A ±J spin glass on the Shastry–Sutherland lattice, repeating every 24 sites

The infinite Shastry–Sutherland lattice has sites (1,−2), (−2,−1), (2,1), (−1,2), repeated with periods (6,0) and (0,6), with metric R² = x² + y². Spins σ = ±1 have H = −Σ J σσ′, with bonds on the pairs at R² = 8 and those at 10. The couplings have periods (18,0) and (0,12). A cell's sites are a (1,−2), b (7,−2), c (13,−2), d (−2,−1), e (4,−1), f (10,−1), g (2,1), h (8,1), i (14,1), j (−1,2), k (5,2), l (11,2), m (1,4), n (7,4), o (13,4), p (−2,5), q (4,5), r (10,5), s (2,7), t (8,7), u (14,7), v (−1,8), w (5,8), x (11,8). Two letters name a bond, which may cross into the next cell. Unless listed, J = 1.

Sample 1: J = −1 on be, bf, bh, fh, hn, jp, lo, ms, nq, nt, or, pu, sw, uv.
Sample 2: J = −1 on ae, av, ci, dj, hn, jp, nt, pu, pv, rt, rx, sv, ux.
Sample 3: J = −1 on cu, eg, gm, kq, lo, mp, nq, nt, op, qs.
Sample 4: J = −1 on ad, be, bh, ci, di, ij, lo, lr, nr, op, ou, qw, rx, sw, uv.

Bound each sample's ground-state energy per cell, E₀, over all configurations of the infinite lattice.

Per cell, E = −S + 2W, where S is the sum of the strengths |J|, and W is that sum over the broken (positive) terms. A loop with a negative product of J is frustrated: it must break a bond. If such loops are weighted so that those through each term add to at most its strength, their total weight is at most W. Those tried here repeat no letter, and loops must close in the infinite lattice.

Sample 1 has S = 60. Its shortest candidates have 3 terms (bew, bfh, fhl, hkn, ilo, jmp, knq, mqs, nrt, opu, qsw), and the best weights give W ≥ 8. Breaking be, fh, il, jm, kn, nr, op, qs in every cell would pay for these, but gives aews no break. Allowing up to 4, 5, 6, 7 terms (23, 49, 105, 219 candidates) gives 10, 31/3, 21/2, 11.
The certificate puts weight 1 on bew, fhl, hkn, ilo, jmp, mqs, nrt, bfxt, adicuv; 1/2 on opu, orxu, cdvpux, cdvporx. So E₀ ≥ −60 + 2·11 = −38.
Setting σ = +1 only on b, n, o, p, s, v, and reversing all spins with each step of (0,12), breaks cu, cx, ew, fh, fx, io, kn, mp, nr, ou, qs, so W = 11 and E₀ = −38. The shortest loops proved 73% of W. A ground state can break terms with spare strength only at zero density, and here these are ae, ag, as, bh, cf, dj, eg, ek, gj, gk, gm, ij, kq, lr, nq, qw, sv, sw, tw.

Sample 2 has S = 60. Its shortest candidates have 3 terms (adv, aeg, cdi, cux, dij, hkn, jmp, opu), and the best weights give W ≥ 7. Breaking ad, ae, cu, di, hk, jm, op in every cell would pay for these, but gives cfli no break. Allowing up to 4, 5, 6, 7 terms (20, 42, 104, 228 candidates) gives 9, 28/3, 19/2, 10.
The certificate puts weight 1 on aeg, adv, cux, dij, jmp, opu, cfli, beknh, btnqsw, hkqwtrl. So E₀ ≥ −60 + 2·10 = −40.
Setting σ = +1 only on a, t, u, v, w, x, and reversing all spins with each step of (0,12), breaks ad, ag, ci, dj, hn, jp, ou, qw, sw, ux, so W = 10 and E₀ = −40. The shortest loops proved 70% of W. Strength is spare on as, bf, cd, ew, fh, fx, gj, gk, gm, io, lo, mq, ms, nr, or, pv, rx, sv, tx, uv.

Sample 3 has S = 60. Its shortest candidates have 3 terms (aeg, cux, egk, gjm, ilo, jmp, lor, mqs, nrt, opu, qsw), and the best weights give W ≥ 7. Breaking cu, eg, jm, lo, nr, op, qs in every cell would pay for these, but gives mpvs no break. Allowing up to 4 terms (17 candidates) gives 8.
The certificate puts weight 1 on cux, egk, gjm, ilo, nrt, opu, qsw, mpvs. So E₀ ≥ −60 + 2·8 = −44.
Setting σ = +1 only on m, q breaks cu, eg, jm, lo, ms, nt, op, qw, so W = 8 and E₀ = −44. The shortest loops proved 88% of W.

Sample 4 has S = 60. Its shortest candidates have 3 terms (adv, bew, bfh, ilo, nrt, puv, rtx), and the best weights give W ≥ 6. Breaking ad, be, bf, il, pu, rt in every cell would pay for these, but gives aews no break. Allowing up to 4 terms (17 candidates) gives 7.
The certificate puts weight 1 on adv, bfh, bew, ilo, puv, rtx, nqwt. So E₀ ≥ −60 + 2·7 = −46.
Setting σ = −1 only on b, i, o, r, t, w breaks ad, bf, ew, il, nt, tx, uv, so W = 7 and E₀ = −46. The shortest loops proved 86% of W.

All this took 0.5 s, with the cell's loops already listed.